Weighted clusters for the spin-1/2 ring-exchange model on the orthorhombic lattice, J = (1, 0.8, 0.2), K = 0.5

Spins 1/2 sit on the infinite orthorhombic lattice (a simple cubic lattice with one coupling for each axis). Its 3D cell has one site (A), and A(1,0,0) is A shifted by (1,0,0) cells. Each cell's three bonds form three symmetry classes:
class 1, J₁ = 1: A–A(1,0,0) (making chains)
class 2, J₂ = 0.8: A–A(0,1,0) (making chains)
class 3, J₃ = 0.2: A–A(0,0,1) (making chains)
H = Σ J Sᵢ·Sⱼ + K Σ R counts each bond once, with K = 0.5 and ħ = 1. Each cell has a term R on the ring A–A(0,1,0)–A(1,1,0)–A(1,0,0). It is the cyclic permutation of the four spins plus its inverse. Bound the ground-state energy per site, e.

Bounds are rounded outwards (lower ones down, upper ones up). Unless stated otherwise, gaps and percentages come from the printed numbers.

Let c₁, c₂, c₃ be the means of ⟨S·S⟩ over each class and r that of ⟨R⟩ over the rings. Then e = c₁ + 0.8 c₂ + 0.2 c₃ + 0.5 r. One bond has S·S = −3/4, 1/4 at total spin 0, 1, with levels −0.75, 0.25 in class 1; −0.6, 0.2 in class 2; −0.15, 0.05 in class 3. R lies between −2 and 2. Term by term, e ≥ −0.75 − 0.6 − 0.15 − 1 = −2.5000.

Any state bounds e from above. These repeat a unit along the given cell vectors, perhaps with commuting or disjoint gates on top, so that interval arithmetic can evaluate them on the infinite lattice.
optimized unit | repeated by | e ≤
two unentangled spins | (1,1,0) (1,0,1) (0,1,1) | −0.5 + 10⁻⁶
one 14-site cluster | (2,1,−1) (1,−1,2) (1,−2,−1) | −0.6749
one 14-site cluster joined by two 4-site and one 3-site gate | (2,1,−1) (1,−1,2) (1,−2,−1) | −0.7222

For Anderson's cluster bound, spread one cell's total couplings, 1 for c₁, 0.8 for c₂, 0.2 for c₃ and 0.5 for r, over the matching terms in a cluster, to make an operator W. Averaged over its symmetry copies, ⟨W⟩ = e in the ground state, so e ≥ λ for its lowest eigenvalue λ. The weights can be tuned, and other terms added with weights that cancel over equivalent places, since neither changes that average. These are five of 36 clusters tried with tuned weights, each the best trade-off of bound and simplicity in its size range, except III, picked as a weaker contrast:
I, a square with four of its 16 neighbours: A, A(1,0,0), A(1,0,1), A(0,0,1), A(0,1,0), A(0,−1,0), A(1,1,0), A(1,−1,0)
II, A with its six neighbours and two further sites: A, A(−1,0,0), A(0,0,1), A(0,0,−1), A(1,0,0), A(0,1,0), A(0,−1,0), A(−1,1,0), A(−1,−1,0)
III, a square with eight of its 16 neighbours: A, A(0,1,0), A(0,1,1), A(0,0,1), A(1,0,0), A(−1,0,0), A(1,1,0), A(−1,1,0), A(1,0,1), A(−1,0,1), A(1,1,1), A(−1,1,1)
IV, A with its six neighbours and six further sites: A, A(0,0,1), A(0,0,−1), A(0,1,0), A(0,−1,0), A(1,0,0), A(−1,0,0), A(2,0,0), A(−2,0,0), A(1,1,0), A(1,−1,0), A(−1,1,0), A(−1,−1,0)
V, A with its six neighbours and eight further sites: A, A(0,0,1), A(0,0,−1), A(0,1,0), A(0,−1,0), A(1,0,0), A(−1,0,0), A(0,0,2), A(0,0,−2), A(1,1,0), A(1,−1,0), A(−1,1,0), A(−1,−1,0), A(2,0,0), A(−2,0,0)

The table has certified lower bounds on e, with the number of free weights in brackets. The gap is from a row's best bound to the best trial state's energy, relative to 0.8472, that state's depth below the infinite-temperature energy 0.125.
cluster | sites | bonds by class | equal weights | tuned weights | added pair terms | added four-site terms | gap | seconds
I | 8 | 4+4+2 | −1.4292 | −1.2784 (2) | none free | none free | 66% | 0.3
II | 9 | 4+4+2 | −1.2913 | −1.2609 (3) | −1.2457 (7) | −1.1952 (29) | 56% | 0.6
III | 12 | 8+6+6 | −1.2896 | −1.2884 (2) | −1.2884 (3) | −1.2882 (27) | 67% | 1
IV | 13 | 8+6+2 | −1.0995 | −0.9969 (3) | −0.9940 (9) | −0.9527 (71) | 27% | 21
V | 15 | 8+6+4 | −1.1257 | −0.9969 (4) | −0.9924 (11) | not run | 32% | 8
On IV, tuned weights close 27% of the gap from −1.0995, added pair terms 0.77% and added four-site terms 11%. The 9 sites of II beat the 12 of III by 0.093.

Number the sites of IV from 1 to 13. Each row's terms share its weight evenly.
for | terms | equal weight | mean in a ground state of that W | tuned weight
c₁ | 1–6, 1–7 | 0.25 | 0.023 | 0.65
c₁ | 4–10, 4–12, 5–11, 5–13 | 0.5 | −0.380 | 0.27
c₁ | 6–8, 7–9 | 0.25 | −0.319 | 0.08
c₂ | 1–4, 1–5 | 4/15 | −0.030 | 0.55
c₂ | 6–10, 6–11, 7–12, 7–13 | 8/15 | −0.316 | 0.25
c₃ | 1–2, 1–3 | 0.2 | −0.345 | 0.2
r | 1–4–10–6, 5–1–6–11, 7–12–4–1, 13–7–1–5 | 0.5 | −1.180 | 0.5
Equal weights let c₁ be −0.380 on 4–10 but 0.023 on the equivalent 1–6. Tuning gives these two terms the weights 0.068 and 0.33, and both means become −0.205 in a mixture of the tuned W's lowest states. For total Sᶻ = 1/2, 3/2, 5/2, 7/2, 9/2, W's lowest levels are −0.9969, −0.9954, −0.9932, −0.9643, −0.8206, and no other sector goes below the least of them. With these rounded weights, interval Cholesky factorization proves W ≥ −0.9969, so e ≥ −0.9969.

That optimum still tells apart operators that the lattice makes equivalent. Added terms equalize the sets (a) and (b) in turn, each the best of up to four tried, using four of the six further free weights.
set | added terms | mean just before its turn | weight
(a) | S·S on 1–10, 1–11, 1–12, 1–13 | 0.068 | −0.02
(a) | S·S on 4–6, 4–7, 5–6, 5–7 | 0.081 | 0.06
(a) | S·S on 8–10, 8–11, 9–12, 9–13 | −0.074 | −0.04
(b) | S·S on 1–8, 1–9 | −0.011 | 0.03
(b) | S·S on 6–7 | −0.039 | −0.05
(b) | S·S on 10–12, 11–13 | −0.027 | 0.02
The seven earlier weights are now 0.62, 0.29, 0.09, 0.52, 0.28, 0.2, 0.5. With this rounding, W ≥ −0.9945, so e ≥ −0.9945, a gain of 0.0024. With unrounded weights, the two steps bring 80% and 20% of the gain. The table's −0.9940 comes from a separate certificate, with all nine free weights tuned to seven decimals.

The best lower bound is the table's entry for IV with added four-site terms, whose certificate isn't printed. So −0.9527 ≤ e ≤ −0.7222, which is 0.2222 to 0.4527 below the unentangled state's −0.5. Diagonalizing 16 sites with periods (2,2,0) (2,−1,1) (1,−1,−2) gives an uncertified −0.9533, which the lower bound rules out for the infinite lattice.
uncertified mean | optimum of cluster IV | best trial state | difference × coefficient in e
c₁ | −0.2045 | −0.2920 | −0.0875
c₂ | −0.1826 | −0.0866 | 0.0768
c₃ | −0.1242 | −0.0036 | 0.0241
r | −1.1544 | −0.7205 | 0.2170
The last column adds up to 0.2304, which differs from cluster IV's gap of 0.2305 owing to rounding.

Retuning cluster IV, without added terms, at other values of K gives these bounds, beside its uncertified means:
K | e ≥ | c₁ | c₂ | c₃ | r
−0.1 | −0.7398 | −0.37 | −0.35 | −0.20 | 0.56
0.1 | −0.6762 | −0.36 | −0.32 | −0.27 | −0.03
0.3 | −0.7712 | −0.27 | −0.23 | −0.18 | −0.92
0.7 | −1.2671 | −0.15 | −0.16 | −0.06 | −1.41
0.9 | −1.5493 | −0.14 | −0.16 | −0.05 | −1.41
1.3 | −2.1166 | −0.14 | −0.15 | −0.04 | −1.42
Used as a trial state at another K, the original ground state has energy e + (r)(K − 0.5), which can't be below that row's bound. Since e ≤ −0.7222, K = 1.3 gives r ≥ (−2.1166 + 0.7222)/0.8 ≥ −1.743 and K = 0.1 gives r ≤ (−0.6762 + 0.7222)/(−0.4) ≤ −0.115.